Local energies for hard-core bosons on an open chain of six sites

The bonds ⟨ij⟩ are 1–2, 2–3, 3–4, 4–5, 5–6. N bosons, at most one to a site, have H = Σ [V nᵢnⱼ − t(bᵢ†bⱼ + bⱼ†bᵢ)]. Enclose the lowest eigenvalue E₀ for
  (a) N = 2; t = 3 on 3–4 and 2 elsewhere; V = −2
  (b) N = 2; t = 3 on 1–2, 5–6 and 1 elsewhere; V = 4 on 3–4 and 6 elsewhere
  (c) N = 2; t = 2; V = 3

Bounds are rounded outwards (lower ones down, upper ones up). Percentages come from the rounded numbers as printed.

(a) No off-diagonal element is positive, so by Perron–Frobenius some ground state is nonnegative and has every symmetry. Up to the site permutation (1 6)(2 5)(3 4), the amplitudes (with their weights) are ψ₁ on 110000 (2), ψ₂ on 101000 (2), ψ₃ on 100100 (2), ψ₄ on 100010 (2), ψ₅ on 100001 (1), ψ₆ on 011000 (2), ψ₇ on 010100 (2), ψ₈ on 010010 (1), ψ₉ on 001100 (1). The weight w counts the configurations that share an amplitude. H is symmetric for the squared norm Σ wψ², and ⟨H⟩ = Σ wψ(Hψ)/Σ wψ². On the amplitudes, H acts as
  (Hψ)₁ = −2ψ₁ − 2ψ₂
  (Hψ)₂ = −2ψ₁ − 3ψ₃ − 2ψ₆
  (Hψ)₃ = −3ψ₂ − 2ψ₄ − 2ψ₇
  (Hψ)₄ = −2ψ₃ − 2ψ₅ − 2ψ₈
  (Hψ)₅ = −4ψ₄
  (Hψ)₆ = −2ψ₂ − 2ψ₆ − 3ψ₇
  (Hψ)₇ = −2ψ₃ − 3ψ₆ − 2ψ₈ − 2ψ₉
  (Hψ)₈ = −4ψ₄ − 4ψ₇
  (Hψ)₉ = −4ψ₇ − 2ψ₉
The row sums are −4, −7, −7, −6, −4, −7, −9, −8, −6, so E₀ ≥ −9 (Gershgorin).

For any positive ψ, the lowest level is a weighted average of the entry-by-entry ratios Hψ/ψ, as the overlap of ψ with that nonnegative ground state shows. So the least ratio is a lower bound (Barta), while ⟨H⟩ is an upper bound. ψ = (2, 4, 4, 3, 2, 5, 6, 5, 5) gives Hψ = (−12, −26, −30, −22, −12, −36, −43, −36, −34), with ratios of about −6, −6.5, −7.5, −7.33, −6, −7.2, −7.17, −7.2, −6.8. The least gives E₀ ≥ −15/2 = −7.5, and ⟨H⟩ = (−48 − 208 − 240 − 132 − 24 − 360 − 516 − 180 − 170)/(8 + 32 + 32 + 18 + 4 + 50 + 72 + 25 + 25) = −939/133 ≤ −7.0601.

ψ = (4, 10, 12, 9, 5, 14, 17, 15, 13) gives Hψ = (−28, −72, −82, −64, −36, −99, −122, −104, −94), with ratios of about −7, −7.2, −6.83, −7.11, −7.2, −7.07, −7.18, −6.93, −7.23. The least gives E₀ ≥ −94/13 ≥ −7.2308, and ⟨H⟩ = (−224 − 1440 − 1968 − 1152 − 180 − 2772 − 4148 − 1560 − 1222)/(32 + 200 + 288 + 162 + 25 + 392 + 578 + 225 + 169) ≤ −7.0816.

Hence −7.2308 ≤ E₀ ≤ −7.0816, a gap of 2.9% of the trial energy's depth below the best unsymmetrized configuration (at −2). Numerically (uncertified) E₀ ≈ −7.0839, so the lower bound has 98% of the slack.

(b) Now
  (Hψ)₁ = 6ψ₁ − ψ₂
  (Hψ)₂ = −ψ₁ − ψ₃ − 3ψ₆
  (Hψ)₃ = −ψ₂ − ψ₄ − 3ψ₇
  (Hψ)₄ = −ψ₃ − 3ψ₅ − 3ψ₈
  (Hψ)₅ = −6ψ₄
  (Hψ)₆ = −3ψ₂ + 6ψ₆ − ψ₇
  (Hψ)₇ = −3ψ₃ − ψ₆ − ψ₈ − ψ₉
  (Hψ)₈ = −6ψ₄ − 2ψ₇
  (Hψ)₉ = −2ψ₇ + 4ψ₉
The row sums are 5, −5, −5, −7, −6, 2, −6, −8, 2, so E₀ ≥ −8.

ψ = (1, 1, 2, 5, 5, 1, 2, 5, 1) gives Hψ = (5, −6, −12, −32, −30, 1, −13, −34, 0), with ratios 5, −6, −6, −6.4, −6, 1, −6.5, −6.8, 0. The least gives E₀ ≥ −34/5 = −6.8, and ⟨H⟩ = (10 − 12 − 48 − 320 − 150 + 2 − 52 − 170)/(2 + 2 + 8 + 50 + 25 + 2 + 8 + 25 + 1) = −740/123 ≤ −6.0162.

ψ = (1, 2, 6, 16, 15, 1, 6, 17, 2) gives Hψ = (4, −10, −36, −102, −96, −6, −38, −108, −4), with ratios of about 4, −5, −6, −6.375, −6.4, −6, −6.33, −6.35, −2. The least gives E₀ ≥ −32/5 = −6.4, and ⟨H⟩ = (8 − 40 − 432 − 3264 − 1440 − 12 − 456 − 1836 − 8)/(2 + 8 + 72 + 512 + 225 + 2 + 72 + 289 + 4) = −3740/593 ≤ −6.3069.

Hence −6.4 ≤ E₀ ≤ −6.3069, a gap of 1.5% of the trial energy's depth below the best unsymmetrized configuration (at 0). Numerically E₀ ≈ −6.3358, so the lower bound has 69% of the slack.

(c) Now
  (Hψ)₁ = 3ψ₁ − 2ψ₂
  (Hψ)₂ = −2ψ₁ − 2ψ₃ − 2ψ₆
  (Hψ)₃ = −2ψ₂ − 2ψ₄ − 2ψ₇
  (Hψ)₄ = −2ψ₃ − 2ψ₅ − 2ψ₈
  (Hψ)₅ = −4ψ₄
  (Hψ)₆ = −2ψ₂ + 3ψ₆ − 2ψ₇
  (Hψ)₇ = −2ψ₃ − 2ψ₆ − 2ψ₈ − 2ψ₉
  (Hψ)₈ = −4ψ₄ − 4ψ₇
  (Hψ)₉ = −4ψ₇ + 3ψ₉
The row sums are 1, −6, −6, −6, −4, −1, −8, −8, −1, so E₀ ≥ −8.

ψ = (1, 3, 4, 4, 3, 2, 4, 5, 2) gives Hψ = (−3, −14, −22, −24, −16, −8, −26, −32, −10), with ratios of about −3, −4.67, −5.5, −6, −5.33, −4, −6.5, −6.4, −5. The least gives E₀ ≥ −13/2 = −6.5, and ⟨H⟩ = (−6 − 84 − 176 − 192 − 48 − 32 − 208 − 160 − 20)/(2 + 18 + 32 + 32 + 9 + 8 + 32 + 25 + 4) = −463/81 ≤ −5.7160.

ψ = (1, 3, 5, 6, 4, 2, 6, 8, 3) gives Hψ = (−3, −16, −30, −34, −24, −12, −36, −48, −15), with ratios of about −3, −5.33, −6, −5.67, −6, −6, −6, −6, −5. The least gives E₀ ≥ −6, and ⟨H⟩ = (−6 − 96 − 300 − 408 − 96 − 48 − 432 − 384 − 45)/(2 + 18 + 50 + 72 + 16 + 8 + 72 + 64 + 9) = −1815/311 ≤ −5.8360.

Hence −6 ≤ E₀ ≤ −5.8360, a gap of 2.8% of the trial energy's depth below the best unsymmetrized configuration (at 0). Numerically E₀ ≈ −5.8521, so the lower bound has 90% of the slack.